Blume–Capel model on the edge-decorated honeycomb lattice, with J₁, J₂, h and D

The infinite edge-decorated honeycomb lattice has sites (2,0), (0,2) of type A and (3,0), (1,1), (0,3) of type B, repeated with periods (2,2) and (−2,4), with metric R² = x² + xy + y². Each site has a spin S = 0 or ±1, and H = Σ J SᵢSⱼ + Σ D Sᵢ² − Σ h Sᵢ, counting each pair once, with couplings labelled by symmetry class.

class | R² | example | pairs per site
1 | 1 | (2,0) to (1,1), A–B | 6/5
2 | 3 | (3,0) to (1,1), B–B | 6/5

Bound the ground-state energy per site, E₀, for (J₁, J₂, h, D) = (−6, 3, 3, 1), (6, 3, 4, 3) and (5, 2, 13, 3).

With spatial averages M = ⟨S⟩, Q = ⟨S²⟩ and C = ⟨SᵢSⱼ⟩, the energy per site is E = (6/5)J₁C₁ + (6/5)J₂C₂ − (2/5)hM_A − (3/5)hM_B + (2/5)DQ_A + (3/5)DQ_B. An inequality that holds in every state of a small cluster can be averaged over all the cluster's symmetry images. That makes it a linear constraint on these moments in any configuration, periodic or not. Below, a, b, c, … are the values on a cluster's sites, in order, and brackets give the classes of their pairs. Each step adds a constraint that the last optimum violates, and minimizes E again. The steps were picked from a wider search, with the final certificate known.

For (−6, 3, 3, 1), E = −(6/5)M_A − (9/5)M_B + (2/5)Q_A + (3/5)Q_B − (36/5)C₁ + (18/5)C₂. Term by term, E ≥ −69/5 at the moments (M_A, M_B, Q_A, Q_B, C₁, C₂) = (1, 1, 0, 0, 1, −1).
On the site a (1,1) [type B], the integer N = a has ⟨N⟩ = M_B and ⟨N²⟩ = Q_B, so N(N−1) ≥ 0 gives L₁ = −M_B + Q_B ≥ 0. It was −1 at the last optimum; now linear programming gives E ≥ −66/5 at (1, 1, 0, 1, 1, −1).
On (2,0) [type A], (a)(a−1) ≥ 0 gives L₂ = −M_A + Q_A ≥ 0. It was −1; now E ≥ −64/5 at (1, 1, 1, 1, 1, −1).
On (3,0), (1,1) [types BB; in class 2], (a+b)(a+b−1) ≥ 0 gives L₃ = −M_B + Q_B + C₂ ≥ 0. It was −1; now E ≥ −11 at (1, 0, 1, 1, 1, −1).
On (2,0), (1,1) [types AB; in class 1], (a−b)(a−b−1) ≥ 0 gives L₄ = −M_A + M_B + Q_A + Q_B − 2C₁ ≥ 0. It was −1; now E ≥ −49/5 at (0, 0, 1, 1, 1, −1).
On the triangle a (2,0), b (3,0), c (1,1) [types ABB; ab, ac in class 1; bc in 2], (2b+2c−3a)(2b+2c−3a+1) ≥ 0 gives L₅ = −3M_A + 4M_B + 9Q_A + 8Q_B − 24C₁ + 8C₂ ≥ 0. It was −15; now E ≥ −37/5 at (1, 1, 1, 1, 3/4, 0).
On the sites of L₃, −a − b + ab ≥ −1 in all 3² states, so L₆ = 1 − 2M_B + C₂ ≥ 0. It was −1; now E ≥ −518/85 at (15/17, 15/17, 1, 1, 1, 13/17).
On the sites of L₅, (2a−b−c)(2a−b−c−1) ≥ 0 gives L₇ = −M_A + M_B + 2Q_A + Q_B − 4C₁ + C₂ ≥ 0. It was −4/17; now E ≥ −326/55 at (5/11, 9/11, 1, 1, 1, 7/11).
On the sites of L₅, (b+c−a)(b+c−a−1) ≥ 0 gives L₈ = M_A − 2M_B + Q_A + 2Q_B − 4C₁ + 2C₂ ≥ 0. It was −10/11; now E ≥ −202/35 at (5/7, 3/7, 1, 1, 9/14, −1/7).
On the sites of L₅, −ab − ac + bc ≥ −1 in all 3³ states, so L₉ = 1 − 2C₁ + C₂ ≥ 0. It was −3/7; now E ≥ −28/5 at (1, 1, 1, 1, 1, 1).
The certificate is E + 28/5 = (3/5)L₁ + (2/5)L₂ + (18/5)L₉ + (4/5)(1 − M_A) + (6/5)(1 − M_B), in which no term is negative. From above, a search of periodic cells suggests S = +1 everywhere. Per cell SᵢSⱼ sums to 6 over 6 and 6 over 6 pairs, which matches the optimum, so E₀ = −28/5.
Relative to the ordering energy (a uniformly random configuration’s energy minus this one’s), 2/3 + 28/5 = 94/15, the gap went 131%, 121%, 115%, 86%, 67%, 29%, 7.9%, 5.2%, 2.7%, 0, and dropping one constraint reopens it to 2.7% (L₉). Dropping just L₁ or L₂ costs nothing. For general couplings the multipliers are 3D/5 on L₁, 2D/5 on L₂, 6J₂/5 on L₉, (2h − 2D)/5 on (1 − M_A), (3h − 3D)/5 on (1 − M_B) and (−6J₁ − 12J₂)/5 on (1 − C₁). Varying h alone, the proof holds for h ≥ 1. Below 1 the structure is beaten by S = 0 where x − y ≡ 0 mod 6; otherwise S = +1 (5-site cell), with moments (1, 2/3, 1, 2/3, 2/3, 1/3).

For (6, 3, 4, 3), E = −(8/5)M_A − (12/5)M_B + (6/5)Q_A + (9/5)Q_B + (36/5)C₁ + (18/5)C₂. With L₁ to L₉, E ≥ −47/5 at (1, 0, 1, 1, −1, −1).
On the sites of L₄, (a+b)(a+b−1) ≥ 0 gives L₁₀ = −M_A − M_B + Q_A + Q_B + 2C₁ ≥ 0. It was −1; now E ≥ −39/5 at (0, 0, 1, 1, −1, −1).
On the centred triangle a (2,−1), b (2,0), c (3,0), d (1,1) [types BABB; ab, bc, bd in 1; ac, ad, cd in 2], N = a+2b+c+d has ⟨N⟩ = 2M_A + 3M_B and ⟨N²⟩ = 4Q_A + 3Q_B + 12C₁ + 6C₂, so N(N−1) ≥ 0 gives L₁₁ = −2M_A − 3M_B + 4Q_A + 3Q_B + 12C₁ + 6C₂ ≥ 0. It was −11; now E ≥ −47/25 at (1, 7/15, 1, 1, −4/15, −1/15).
On the sites of L₄, −a − b + ab ≥ −1 in all 3² states, so L₁₂ = 1 − M_A − M_B + C₁ ≥ 0. It was −11/15; now E ≥ −49/30 at (1, 1/18, 1, 17/18, 1/18, −8/9).
On the sites of L₁₁, N = a+2b+c+d has ⟨N⟩ = 2M_A + 3M_B and ⟨N²⟩ = 4Q_A + 3Q_B + 12C₁ + 6C₂, so (N−1)(N−2) ≥ 0 gives L₁₃ = 2 − 6M_A − 9M_B + 4Q_A + 3Q_B + 12C₁ + 6C₂ ≥ 0. It was −7/3; now E ≥ −7/5 at (1, −1/3, 1, 0, −1/6, −1/6).
The certificate is E + 7/5 = (1/2)L₁₁ + (1/10)L₁₃ + (6/5)(1 − Q_A). Take S = −1 on type A and S = +1 on type B. Per cell SᵢSⱼ sums to −6 over 6 and 6 over 6 pairs, and the moments are (−1, 1, 1, 1, −1, 1), so E₀ = −7/5.
Relative to the ordering energy, 2 + 7/5 = 17/5, the gap went 235%, 188%, 14%, 6.9%, 0, and dropping one constraint reopens it to 150% (L₁₁) or 6.9% (L₁₃).

For (5, 2, 13, 3), E = −(26/5)M_A − (39/5)M_B + (6/5)Q_A + (9/5)Q_B + 6C₁ + (12/5)C₂. With L₁ to L₁₃, E ≥ −23/5 at (7/10, 1/2, 7/10, 1/2, 1/5, 0).
On the sites of L₅, (a+b+c−1)(a+b+c−2) ≥ 0 gives L₁₄ = 2 − 3M_A − 6M_B + Q_A + 2Q_B + 4C₁ + 2C₂ ≥ 0. It was −3/5; now E ≥ −43/10 at (1, 1/4, 1, 3/4, 1/4, −1/2).
On the sites of L₁₁, N = a+b+c+d has ⟨N⟩ = M_A + 3M_B and ⟨N²⟩ = Q_A + 3Q_B + 6C₁ + 6C₂, so (N−1)(N−2) ≥ 0 gives L₁₅ = 2 − 3M_A − 9M_B + Q_A + 3Q_B + 6C₁ + 6C₂ ≥ 0. It was −3/2; now E ≥ −4 at (1, 1/2, 1, 1/2, 1/2, 0).
The certificate is E + 4 = (2/5)L₂ + (12/5)L₁₂ + (3/5)L₁₄ + (1/5)L₁₅. Take S = 0 where x ≡ 1 mod 2; otherwise S = +1 (5-site cell). Per cell SᵢSⱼ sums to 2 over 6 and 0 over 6 pairs, and the moments are (1, 1/3, 1, 1/3, 1/3, 0), so E₀ = −4.
Relative to the ordering energy, 2 + 4 = 6, the gap went 10%, 5.0%, 0, and dropping one constraint reopens it to 3.8% (L₂), 20% (L₁₂), 5.0% (L₁₄) or 5.0% (L₁₅). In this structure (0,3) and its periodic copies can each change at no cost, and no two share a term, so the residual entropy is at least (1/5) ln 2 per site.

The searches whose results were kept took 0.2 s.